Weighted Anderson clusters for a spin-(½, ½, 1) Heisenberg strip with three sites, one triangle and four squares per cell

Each cell n ∈ ℤ has spins aₙ, bₙ and cₙ of lengths ½, ½ and 1 (ħ = 1), and

H = Σₙ [aₙ·bₙ + aₙ·cₙ + aₙ·bₙ₊₁ + bₙ·aₙ₊₁ + bₙ·cₙ₊₁ + cₙ·cₙ₊₁ + cₙ·aₙ₊₂].

Bound the ground-state energy per cell, e, by sharing each coupling among its copies in a finite cluster, equally and then optimally.

Gaps come from the printed, rounded bounds.

If the translates of K add up to H, then e is at least K's lowest level. All bounds are verified and rounded outwards. On the consecutive sites c₁, a₂, b₂, c₂, a₃, b₃, c₃ (written c₁…c₃), equal shares give

K = (1/2) (a₂·b₂ + a₃·b₃ + a₂·c₂ + a₃·c₃ + c₁·c₂ + c₂·c₃) + a₂·b₃ + b₂·a₃ + b₂·c₃ + c₁·a₃.

The lowest sectors of K begin at −4.298 for total spin 0 (13 multiplets), −3.878 for 1 (30), −2.948 for 2 (29) and −1.502 for 3 (17). So e ≥ −4.298.

The lowest multiplet has ⟨a₂·b₂⟩ = −0.16 and ⟨a₃·b₃⟩ = 0.03; ⟨c₁·c₂⟩ = −1.44 and ⟨c₂·c₃⟩ = −1.33. To first order, moving part of a positive coupling to a copy with a higher mean raises the level. Optimizing and rounding gives

K = 0.1 a₂·b₂ + 0.9 a₃·b₃ + 0.6 a₂·c₂ + 0.4 a₃·c₃ + a₂·b₃ + b₂·a₃ + b₂·c₃ + 0.4 c₁·c₂ + 0.6 c₂·c₃ + c₁·a₃.

The lowest sectors of K begin at −4.25103 for total spin 0, −3.953 for 1, −3.097 for 2 and −1.672 for 3. So e ≥ −4.252. This cluster's −4.250 in the table below uses the shares before rounding.

Matrix-product states of bond dimension χ give e ≤ −2.658 (χ = 2), −2.921 (χ = 4), −3.055 (χ = 8), −3.098 (χ = 16), −3.113 (χ = 32) and −3.118 (χ = 48). For 7 of the 14 clusters tried, picked by their results, the table has the lower bound with equal shares, that level's total spin, and the bound with optimized shares. A gap is the distance to −3.118 as a fraction of |e| ≈ 3.118.

cluster | spins | states | equal shares | total spin | gap | optimized | gap | time
c₁…c₃ | 7 | 432 | −4.298 | 0 | 38% | −4.250 | 36% | 0.09 s
a₁…b₃ | 8 | 576 | −4.504 | 0 | 44% | −4.254 | 36% | 0.07 s
b₁…c₃ | 8 | 864 | −4.058 | ½ | 30% | −3.920 | 26% | 0.1 s
c₁…a₄ | 8 | 864 | −4.242 | ½ | 36% | −3.957 | 27% | 0.1 s
c₁…b₄ | 9 | 1728 | −4.055 | 1 | 30% | −3.658 | 17% | 0.2 s
b₁…b₄ | 10 | 3456 | −3.712 | 3/2 | 19% | −3.440 | 10% | 0.3 s
b₁…c₄ | 11 | 10368 | −3.515 | ½ | 13% | −3.414 | 9.5% | 0.8 s

So −3.414 ≤ e ≤ −3.118. The lower bound comes from the row b₁…c₄, whose shares are listed below.

On b₁…c₄, the rounded shares below, listed from left to right, prove e ≥ −3.414. At the optimum, some state of the lowest level gives all copies of a term one mean. The means are uncertified.

term | copies' means at equal shares | new shares | common mean at the optimum | trial state
aₙ·bₙ | −0.15, −0.17, −0.11 | 0.12, 0.5, 0.38 | −0.343 | −0.489
aₙ·cₙ | −0.10, −0.37, −0.59 | 0.55, 0.35, 0.1 | −0.336 | −0.474
aₙ·bₙ₊₁ | −0.57, −0.32 | 0.31, 0.69 | −0.279 | −0.016
bₙ·aₙ₊₁ | −0.16, 0.08, −0.10 | 0.46, 0.51, 0.03 | −0.057 | 0.009
bₙ·cₙ₊₁ | −0.61, −0.74, −0.26 | 0.52, 0.25, 0.23 | −0.595 | −0.501
cₙ·cₙ₊₁ | −1.32, −1.13, −1.40 | 0.43, 0.44, 0.13 | −1.236 | −1.182
cₙ·aₙ₊₂ | −0.72, −0.67 | 0.5, 0.5 | −0.569 | −0.464

Periodic rings have the uncertified energies per cell −2.5929 for 3 cells (above [−3.414, −3.118]) and −3.2399 for 4 (inside).

With coupling J on cₙ·aₙ₊₂, the cluster c₁…c₃ has these rounded best shares. The upper bounds use χ ≤ 16.

J | equal-share bound | shares of aₙ·bₙ | aₙ·cₙ | cₙ·cₙ₊₁ | e ≥ | e ≤
0.25 | −3.601 | 0.3, 0.7 | 0.5, 0.5 | 0.3, 0.7 | −3.543 | −2.849
0.5 | −3.825 | 0.1, 0.9 | 0.6, 0.4 | 0.4, 0.6 | −3.773 | −2.911
1.5 | −4.784 | 0, 1 | 0.6, 0.4 | 0.4, 0.6 | −4.735 | −3.373
2 | −5.276 | 0, 1 | 0.5, 0.5 | 0.5, 0.5 | −5.226 | −3.724